Using the spin of an open shell in a 2-RDM bound: 9 electrons in 7 orbitals of the radical C[N]N

The radical CH₅N₂ (SMILES C[N]N, with its heavy atoms numbered from the left). Bond lengths in Å: C–N2 1.42; N2–N3 1.34; C–H5 1.10. We keep 9 electrons in 7 localized ROHF/cc-pVDZ orbitals of the doublet, and freeze the other 16. Filled in the mean field: 1 = σ(C–N2), 2 = σ(C–H5), 3 = sp(N2), 4 = π(N2–N3). Half filled: 5 = π*(N2–N3). Empty: 6 = σ*(C–H5), 7 = σ*(C–N2).

H = Σ h_pq E_pq + ½ Σ (pq|rs)(E_pq E_rs − δ_qr E_ps), where E_pq = a_p†a_q + b_p†b_q, and a and b annihilate up and down electrons. Our bounds are for this finite model, defined by these rounded integrals, with h_pq = h_qp, (pq|rs) = (qp|rs) = (rs|pq) and all others zero. Repulsion integrals under 15 were replaced by their mean field. All energies are in millihartree.
h11 = −4598, h22 = −3365, h33 = −4044, h44 = −3270, h55 = −3721, h66 = −2530, h77 = −3429, h12 = −136, h13 = −224, h14 = 25, h15 = 1, h16 = −52, h17 = 390, h23 = 74, h24 = 21, h25 = 85, h26 = −290, h27 = −165, h34 = 31, h35 = 2, h36 = −24, h37 = 71, h45 = −399, h56 = −56, h57 = −1, h67 = −7
(11|11) = 782, (11|22) = 400, (11|33) = 504, (11|44) = 330, (11|55) = 527, (11|66) = 415, (11|77) = 685, (22|22) = 689, (22|33) = 245, (22|44) = 222, (22|55) = 272, (22|66) = 625, (22|77) = 424, (33|33) = 765, (33|44) = 348, (33|55) = 570, (33|66) = 259, (33|77) = 493, (44|44) = 600, (44|55) = 411, (44|66) = 220, (44|77) = 311, (55|55) = 578, (55|66) = 278, (55|77) = 492, (66|66) = 621, (66|77) = 441, (77|77) = 662
(13|13) = 25, (15|15) = 44, (16|16) = 15, (17|17) = 167, (26|26) = 151, (27|27) = 22, (35|35) = 71, (37|37) = 33, (45|45) = 85, (57|57) = 25, (67|67) = 25
(11|12) = 18, (11|13) = 16, (11|17) = −61, (11|23) = −17, (11|25) = −20, (11|26) = 92, (11|27) = 35, (11|37) = −45, (11|45) = 92, (22|12) = 16, (22|16) = 26, (22|17) = 83, (22|25) = 27, (22|36) = −24, (22|37) = −30, (22|45) = 26, (22|56) = −22, (33|13) = 28, (33|17) = −137, (33|25) = −24, (33|26) = 36, (33|27) = 22, (33|36) = 47, (33|37) = 19, (33|45) = 104, (33|56) = 32, (44|17) = −56, (44|27) = 15, (44|37) = 15, (44|45) = −85, (44|56) = 18, (55|13) = 22, (55|17) = −128, (55|25) = −24, (55|26) = 34, (55|27) = 22, (55|36) = 25, (55|45) = 80, (55|56) = 30, (66|16) = 18, (66|17) = 87, (66|25) = 23, (66|36) = −22, (66|37) = −31, (66|45) = 29, (66|56) = −21, (77|17) = −29, (77|26) = 104, (77|27) = 23, (77|37) = −35, (77|45) = 85
(12|27) = 15, (13|17) = −20, (13|37) = −19, (14|15) = 15, (15|35) = 32, (15|57) = −29, (16|67) = 17, (17|26) = 37, (17|36) = −18, (17|45) = −33, (17|56) = −16, (27|67) = 19, (34|35) = 24, (35|57) = −20

How cheaply can we narrow the window on the energy E of the lowest doublet, and how much comes from its spin alone? The variational 2-RDM (two-electron reduced density matrix) lower bound, or bootstrap, is a semidefinite program. Its unknowns are the one- and two-body moments (expectation values), and it minimizes ⟨H⟩ under conditions that the true state meets. The moments that it finds, the minimizer, need not be those of any state. They can be taken real, and averaged over spin rotations. For an open shell, averaging over rotations makes the program smaller but the bound weaker. We start with the sum rules ⟨N⟩ = 9, ⟨E_pq N⟩ = 9⟨E_pq⟩ and ⟨S²⟩ = ¾, and with ⟨O†O⟩ ≥ 0 for every O that removes two electrons (the P condition), adds two (Q) or moves one (G). Our plan from the start is to take the state with Sz = S in place of the average over rotations. In the first step we compare that with some cheap conditions, and then we set a target for the gap. At each later step we try further conditions, going on to larger ones, up to a limit, if none gains much. We shortlist them by their results, and from that list keep the cheapest that meets the target, or else the cheapest that gains at least three quarters as much as the best.

For orbital 1, say, α1 = a1†a1, β1 = b1†b1, α1′ = 1 − α1, n1 = E11, m1 = 2 − n1, q1 = n1 − 1, S1 is its spin, and s1 and d1 project on single and double occupation. A configuration lists the number of electrons in each orbital. The upper bound comes from a truncated configuration-interaction (CI) trial state, here CISD (up to two electrons moved from 2222100), at −19966.39. Its main configurations, with their weights rounded down, are 2222100 98.1%, 2022120 0.74%, 0222102 0.62%, 1222101 0.13%, 1221201 0.07%, 1122111 0.07%. We build several such states with the help of full CI, which is affordable here, and pick one with a small error. Full CI also guides the search, by showing how much is left to gain. Numbers are computed in floating point unless they are called proved. Proved bounds are rounded outwards. Unproved energies and gains can be off by 1 in their last digit, as we round them so that they add up. Working uses the printed numbers, an expectation value given without working uses the unrounded moments, and a 0 may be a small number rounded.

Step 1. P, Q and G give −19970.92, which leaves a gap of 4.53. We show a few of the moments, rounded, in units of 10⁻⁴. We mostly pick ones that differ a lot from the trial state's, or that a test below depends on.
moment | meaning | trial state | minimizer
d7 | σ*(C–N2) doubly occupied | 69 | 94
n6n7 | electrons in σ*(C–H5) times electrons in σ*(C–N2) | 11 | 105
S2·S3 | spin correlation of σ(C–H5) and sp(N2) | 0 | 4
S2·S5 | spin correlation of σ(C–H5) and π*(N2–N3) | 0 | 21
E71 | an electron from σ(C–N2) to σ*(C–N2) | 57 | 70
E71² | a pair from σ(C–N2) to σ*(C–N2) | −1568 | −1664
E51E75 | electrons from σ(C–N2) to π*(N2–N3) and from π*(N2–N3) to σ*(C–N2) | 438 | 873
Against the trial state, the minimizer changes the terms of H that move no electrons by +6.2. Among the others, it saves most on moving an electron from σ(C–N2) to σ*(C–N2) (−2.8), then a pair from σ(C–N2) to σ*(C–N2) (−1.6), then a pair from σ(C–H5) to σ*(C–H5) (−1.2).

In this step we search separately for inequalities that involve the total spin, and reserve up to two numbered tests for them, even if other kinds of test promise more. To find the other numbered tests, we scan thousands of simple inequalities and equations at the minimizer, and pick a few that it breaks, favouring short ones with a large estimated gain.

(1) Let T = S2 + S6, the spin of σ(C–H5) and σ*(C–H5), and R = S − T. They must couple to spin ½, so T·S = ½(S² + T² − R²) is 0 if T² = 0, and otherwise has these ranges: T² = ¾, −¼ to ¾; T² = 2, −½ to 1. So T² − T·S ≥ 0.
⟨T·R⟩ = ⟨S1·S2 + S2·S3 + S2·S4 + S2·S5 + S2·S7 + S1·S6 + S3·S6 + S4·S6 + S5·S6 + S6·S7⟩ = −2 + 4 + 0 + 21 + 1 + 1 + (−6) + 0 + 2 + 0 = 21
With T·S = T² + T·R, ⟨T² − T·S⟩ = ⟨−T·R⟩ = −21, which is impossible. The trial state gives 3.5.

(2) While σ(C–H5) holds one electron, the other orbitals have spin 0 or 1, to make ½ in all. Then S2·S = ½(S² + S2² − (S − S2)²) is ¾ or −¼. So S2·S ≤ ¾ s2.
⟨S2·S⟩ = ⟨¾ s2 + S1·S2 + S2·S3 + S2·S4 + S2·S5 + S2·S6 + S2·S7⟩ = ¾(6) + (−2) + 4 + 0 + 21 + (−4) + 1 = 24.5
⟨¾ s2 − S2·S⟩ = ¾(6) − 24.5 = −20, which is impossible. The trial state gives 7.2. Mixing in 20/27.2 ≈ 74% of the trial state would repair it, so alone it can close at most that much of the gap.

Erdahl's T2 condition is ⟨O†O + OO†⟩ ≥ 0 for any sum O of products of a creator followed by two annihilators. The three-body terms cancel.
(3) This tests the amplitude for moving an electron from σ(C–N2) to σ*(C–N2) with the T2 operators u = b7†a1a7 and v = b5†a5a7, writing (u,v) for ⟨u†v + vu†⟩.
(u,u) = ⟨α1α7β7′ + α1′α7′β7⟩ = ⟨½ n7 − d7 + ⅔ S1·S7⟩ = ½(204) − 94 + ⅔(−11) ≈ 0.7
(v,v) = ⟨α5β5′α7 + α5′β5α7′⟩ = ⟨½ s5 + ⅔ S5·S7⟩ = ½(9955) + ⅔(−14) ≈ 4968
(u,v) = ⟨−a5†b7†b5a1⟩ = ⟨−⅙ E71 − ⅙ E71q5 − ⅓ E51E75⟩ = −⅙(70) − ⅙(3) − ⅓(873) ≈ −303
For O = 20u + v, (O,O) = 400(0.7) + 4968 + 40(−303) = −6872, which is impossible. The trial state gives 3093.

T1 is like T2, but for products of three annihilators. Braces limit O to some orbitals. Three sets in braces give the orbitals for each of O's three factors. We can ask that a few orbitals have a positive reduced density matrix, with only the electron numbers and spins that the other orbitals can complete. Its higher moments are new unknowns, shared with any other condition on those orbitals.
A condition's cost is its number of Lagrange multipliers: one for an equation or inequality, and r(r + 1)/2 for each spin block with r rows, which makes 3724 for P, Q and G. Its least eigenvalue is that of its matrix at the current minimizer, in the moments' units, with a row for each distinct product of operators. Its gain is the rise in the bound when we add it and solve again. A density matrix has a row for each allowed state. Higher moments are chosen to make the least eigenvalue as large as possible, even where kept conditions share them.
Instead of averaging over rotations, we can take the member |ψ⟩ of the multiplet with Sz = S. Its up and down moments are then separate unknowns, the sum rules say that N↑ − 5, N↓ − 4 and S₊ = Σ a_p†b_p annihilate it, and each block has one change in Sz instead of one spin.
To search for good orbitals for a type of condition, we estimate the gains of many choices, solve with up to three of the most promising, and list the best. Other candidates may just take the orbitals of a numbered test. In all we solve with 16 conditions, and list 9.
condition | cost | least eigenvalue | gain
(2) alone | 1 | – | 0.03
(2) for every choice of orbitals | 7 | – | 0.04
(1) for every choice of orbitals | 21 | – | 0.05
density matrix of {1,5,7} | 104 | −3.6 | 1.40
(3) for every choice of orbitals | 210 | – | 0.65
T2 on {1,5,7} | 423 | −49 | 1.33
T1 on {1,2,3,5,7} | 875 | −38 | 1.25
T2 on {1,2,7}†{1,2,7}{2,5,6} | 1626 | −52 | 1.91
P, Q and G for Sz = S | 10675 | – | 2.84
Taking Sz = S gains most in this table, but we put a low cap on the others' cost. Adding all of T1 instead would gain 2.57 at a cost of 6958. As planned, we take Sz = S from now on, and the gap falls to 1.69. We set a target of 0.5.

Step 2. The unit is now 10⁻⁵.
moment | meaning | trial state | minimizer
m1n7 | holes in σ(C–N2) times electrons in σ*(C–N2) | 2880 | 3142
m2n6 | holes in σ(C–H5) times electrons in σ*(C–H5) | 3097 | 3376
m2n7 | holes in σ(C–H5) times electrons in σ*(C–N2) | 125 | 735
α3 − β3 | spin density of sp(N2) | 27 | 88
α5 − β5 | spin density of π*(N2–N3) | 99669 | 99507

The negative eigenvalues of the whole T1 matrix, over spin orbitals, add up to −2658 in those units, with most weight on products of the orbitals 267 (12%), 126 (8%), 266 (7%) and 157 (6%). Those of T2 add up to −15350, led by 1†26 (5%), 7†26 (4%), 2†26 (3%) and 6†17 (3%).

(4) This tests the amplitude for moving a pair from σ*(C–H5) to σ*(C–N2) with the T1 operators u = b2a6b6 and v = b2a7b7.
(u,u) = ⟨β2α6β6 + β2′α6′β6′⟩ = ⟨β2′ − β2′α6 − β2′β6 + α6β6⟩ = 880 − 846 − 853 + 821 = 2
(v,v) = ⟨β2α7β7 + β2′α7′β7′⟩ = ⟨β2′ − β2′α7 − β2′β7 + α7β7⟩ = 880 − 247 − 191 + 776 = 1218
(u,v) = ⟨a7†b7†b6a6⟩ = 339
For O = 5u − v, (O,O) = 25(2) + 1218 − 10(339) = −2122, which is impossible. The trial state gives 664. So alone it can close at most 2122/2786 ≈ 76% of the gap.

(5) In a doublet, the spins of σ(C–N2) and σ*(C–N2) are correlated equally along every axis, since 3 S1z S7z − S1·S7 has spin 2, which can't couple ½ to ½.
⟨3 S1z S7z − S1·S7⟩ = ⟨−½ α1′α7 + ½ β1′α7 + ½ α1′β7 + a1†b7†b1a7 − ½ β1′β7⟩ = −½(809) + ½(793) + ½(672) + 71 − ½(869) = −35.5, which is impossible.

(6) X = β1′ + α5 − β7 takes integer values, so X(X − 1) ≥ 0.
⟨½X(X − 1)⟩ = ⟨β7 + β1′α5 − β1′β7 − α5β7⟩ = 913 + 796 − 869 − 864 = −24, which is impossible. The trial state gives 6.8.

T2′ extends T2 by letting each of its two squares add its own single annihilators, on any of the same orbitals, to O. Spin-resolved P, Q and G count only the part of O|ψ⟩ whose spin equals its Sz = M ≥ 0. With O′ = [S₊, O] and O″ = [S₊, O′], its squared norm is ⟨O†O⟩ − ⟨O′†O′⟩/(2M + 2) + ⟨O″†O″⟩/(2(2M + 2)(2M + 3)). The quadrupole sum rules say that all two-body operators of spin 2 have zero expectation in a doublet.
We solve with 16 conditions, and list 12. From a long list like this one we also drop some at random, but never the best of all.
condition | cost | least eigenvalue | gain
(4) alone | 1 | – | 0.15
(6) for every choice of orbitals | 105 | – | 0.03
(4) for every choice of orbitals | 210 | – | 0.19
density matrix of {1,5,7} | 218 | – | 0.14
density matrix of {1,2,6} | 218 | – | 0.47
quadrupole sum rules | 231 | – | 0.29
density matrices of {1,2,6}, {1,5,7}, {2,3,6} and {2,6,7} | 872 | – | 0.72
spin-resolved P | 1456 | −26 | 0.01
spin-resolved Q | 1456 | −63 | 0.05
T1 on {6,7}{1,2,3,6}{1,2,3,7} | 1812 | −114 | 0.59
T2′ on {1,2,6} | 1896 | −109 | 0.34
spin-resolved G | 6076 | −121 | 0.31
We keep the density matrices of {1,2,6}, {1,5,7}, {2,3,6} and {2,6,7}, and the gap falls to 0.97.

Step 3.
moment | meaning | trial state | minimizer
q5 | excess electrons in π*(N2–N3) | 73 | 165
s5 | π*(N2–N3) singly occupied | 99897 | 99801
α3 − β3 | spin density of sp(N2) | 27 | 62
α5 − β5 | spin density of π*(N2–N3) | 99669 | 99533
E62² | a pair from σ(C–H5) to σ*(C–H5) | −17150 | −17609

The negative eigenvalues of T1 add up to −1018, led by 126 (10%), 267 (10%), 157 (9%) and 177 (6%). Those of T2 add up to −6033, led by 7†26 (3%), 6†67 (3%), 1†26 (3%) and 1†17 (3%).

(7) In a doublet, the spins of sp(N2) and π*(N2–N3) are correlated equally along every axis, since 3 S3z S5z − S3·S5 has spin 2, which can't couple ½ to ½.
⟨3 S3z S5z − S3·S5⟩ = ⟨−½ α3′α5 + ½ β3′α5 + ½ α3′β5 + a3†b5†b3a5 − ½ β3′β5⟩ = −½(86) + ½(109) + ½(24) + 19 − ½(105) = −10, which is impossible.

We solve with 19 conditions, and list 12.
condition | cost | least eigenvalue | gain
T2′ on {1,2} | 216 | 35 | 0.00
density matrix of {1,2,7} | 218 | – | 0.08
quadrupole sum rules | 231 | – | 0.12
T1 on {1,2,3,7} | 620 | −38 | 0.08
T2′ on {5}†{1,7}{2,3,7} | 732 | −26 | 0.03
density matrices of {1,2,7}, {1,3,7}, {1,4,7} and {2,5,6} | 872 | – | 0.13
T2 on {1,2,7} | 1422 | −9.4 | 0.00
spin-resolved P | 1456 | −7.1 | 0.00
spin-resolved Q | 1456 | −19 | 0.01
T2′ on {1,3,7} | 1896 | −6.2 | 0.00
T1 on {1,2,3,6,7} | 2660 | −48 | 0.17
spin-resolved G | 6076 | −49 | 0.13
We keep the density matrices of {1,2,7}, {1,3,7}, {1,4,7} and {2,5,6}, and the gap falls to 0.84.

Step 4.
moment | meaning | trial state | minimizer
q5 | excess electrons in π*(N2–N3) | 73 | 157
s5 | π*(N2–N3) singly occupied | 99897 | 99810
α3 − β3 | spin density of sp(N2) | 27 | 55
α5 − β5 | spin density of π*(N2–N3) | 99669 | 99551
E62² | a pair from σ(C–H5) to σ*(C–H5) | −17150 | −17599
Against the trial state, the minimizer changes the terms of H that move no electrons by +2.43. Among the others, it saves most on moving a pair from σ(C–H5) to σ*(C–H5) (−0.68), then a pair from σ(C–N2) to σ*(C–N2) (−0.57), then two electrons from σ(C–N2) and σ(C–H5) to σ*(C–H5) and σ*(C–N2) (−0.27).

The negative eigenvalues of T1 add up to −716, led by 267 (11%), 126 (10%), 157 (8%) and 357 (6%). Those of T2 add up to −4575, led by 7†26 (3%), 6†67 (3%), 1†26 (3%) and 7†17 (3%).

(8) In a doublet, the spins of σ(C–N2) and sp(N2) are correlated equally along every axis, since S1·S3 − 3 S1z S3z has spin 2, which can't couple ½ to ½.
⟨S1·S3 − 3 S1z S3z⟩ = ⟨−½ α1′α3′ + ½ β1′α3′ + ½ α1′β3′ − a1†b3†b1a3 − ½ β1′β3′⟩ = −½(7) + ½(25) + ½(29) − 13 − ½(35) = −7, which is impossible.

We solve with 14 conditions, and list 11.
condition | cost | least eigenvalue | gain
density matrix of {1,2,3} | 218 | – | 0.01
quadrupole sum rules | 231 | – | 0.08
density matrices of {1,2,3}, {1,2,4}, {1,2,5} and {1,3,4} | 872 | – | 0.01
T2 on {1,2,3} | 1422 | 12 | 0.00
spin-resolved Q | 1456 | −15 | 0.01
spin-resolved P | 1456 | −8.1 | 0.00
T2′ on {1,2,3} | 1896 | 5.9 | 0.00
T1 on {1,2,3,6,7} | 2660 | −28 | 0.10
spin-resolved G | 6076 | −38 | 0.08
T1 on {1,2,3,5,6,7} | 8610 | −43 | 0.19
T2′ on {1,3,5,7}†{5,7}{1,2,3,5,7} | 11318 | −20 | 0.04
We keep T1 on {1,2,3,5,6,7}, and the gap falls to 0.65.

Step 5.
moment | meaning | trial state | minimizer
m2n6 | holes in σ(C–H5) times electrons in σ*(C–H5) | 3097 | 3240
n6n7 | electrons in σ*(C–H5) times electrons in σ*(C–N2) | 113 | 226
α4 − β4 | spin density of π(N2–N3) | 84 | 108
α5 − β5 | spin density of π*(N2–N3) | 99669 | 99600
E62² | a pair from σ(C–H5) to σ*(C–H5) | −17150 | −17563

The negative eigenvalues of T1 add up to −202, led by 357 (18%), 246 (12%), 467 (8%) and 267 (6%). Those of T2 add up to −2020, led by 2†26 (2%), 7†17 (2%), 6†26 (2%) and 3†26 (2%).

(9) This tests the amplitude for moving two electrons from sp(N2) and π*(N2–N3) to π(N2–N3) and σ*(C–H5) with the T1 operators u = b2b4b6, v = b4b5b6, w = b2b3b5 and x = b1b4b6.
(u,u) = ⟨β2β4β6 + β2′β4′β6′⟩ = ⟨β6 + β2′β4′ − β2′β6 − β4′β6⟩ = 856 + 5 − 832 − 24 = 5
(v,v) = ⟨β4β5β6 + β4′β5′β6′⟩ = ⟨β4′ − β4′β5 − β4′β6 + β5β6⟩ = 109 − 107 − 24 + 42 = 20
(w,w) = ⟨β2β3β5 + β2′β3′β5′⟩ = ⟨β5 + β2′β3′ − β2′β5 − β3′β5⟩ = 259 + 24 − 36 − 69 = 178
(x,x) = ⟨β1β4β6 + β1′β4′β6′⟩ = ⟨β6 + β1′β4′ − β1′β6 − β4′β6⟩ = 856 + 54 − 53 − 24 = 833
(u,v) = ⟨b5†b2β4′ − b5†b2β6⟩ = 1 − (−10) = 11
(u,w) = ⟨b4†b6†b5b3⟩ = −37
(u,x) = ⟨−b2†b1β4′ + b2†b1β6⟩ = −3 + 62 = 59
(v,w) = ⟨−b4†b6†b3b2⟩ = −4
(v,x) = ⟨b5†b1β4′ − b5†b1β6⟩ = −2 − (−18) = 16
(w,x) = 0
For O = 14u − 5v + 3w − x, (O,O) = 196(5) + 25(20) + 9(178) + 833 − 140(11) + 84(−37) − 28(59) − 30(−4) + 10(16) − 6(0) = −2105, which is impossible. The trial state gives 2424.

We solve with 13 conditions, and list 11.
condition | cost | least eigenvalue | gain
(9) with any coefficients | 10 | −9.3 | 0.00
density matrix of {1,2,3} | 218 | – | 0.00
quadrupole sum rules | 231 | – | 0.03
density matrices of {1,2,3}, {1,2,4}, {1,2,5} and {1,3,4} | 872 | – | 0.00
spin-resolved Q | 1456 | −8.5 | 0.01
spin-resolved P | 1456 | −0.31 | 0.00
T1 on {5,6}{1,2,4,5}{2,3,4,5} | 3578 | −13 | 0.01
spin-resolved G | 6076 | −19 | 0.03
all of T1 | 23016 | −21 | 0.06
T2 on {1,2,3,5,6}†{1,2,3,6}{1,2,6,7} | 29940 | −13 | 0.03
T2 on {1,3,4,5,6,7}†{1,3,7}{1,2,3,5,6} | 57468 | −21 | 0.06
We keep all of T1, and the gap falls to 0.59.

We stop here, as the bound is within 0.3 of the exact energy.

The bound falls short of the target. All three spin-resolved conditions and the quadrupole sum rules, in place of our additions, would leave 1.27. Leaving out each addition in turn would lose 0.04, 0.03, 0.00 and 0.06. For comparison, P, Q and G for Sz = S would leave 0.64 with all of T1 at a cost of 23016, or 0.34 with all of T2′ at a cost of 276276.

For the conditions that we kept, the Lagrange multipliers write H as a constant plus terms with nonnegative expectation values (a sum-of-squares certificate, too long to print). Rounding them and the trial state, checking in exact arithmetic and rounding the result outwards proves −19966.98 ≤ E ≤ −19966.38.
Evaluating the certificate in the trial state shows where the remaining gap is, rounded so as to add up: 0.06 in Q, 0.35 in G, 0.05 in the density matrices of {1,2,6}, {1,5,7}, {2,3,6} and {2,6,7}, 0.02 in the density matrices of {1,2,7}, {1,3,7}, {1,4,7} and {2,5,6} and 0.11 in all of T1. The other conditions have under 0.01 each. Full CI gives −19966.72, so 0.33 of the gap is the trial state's own error.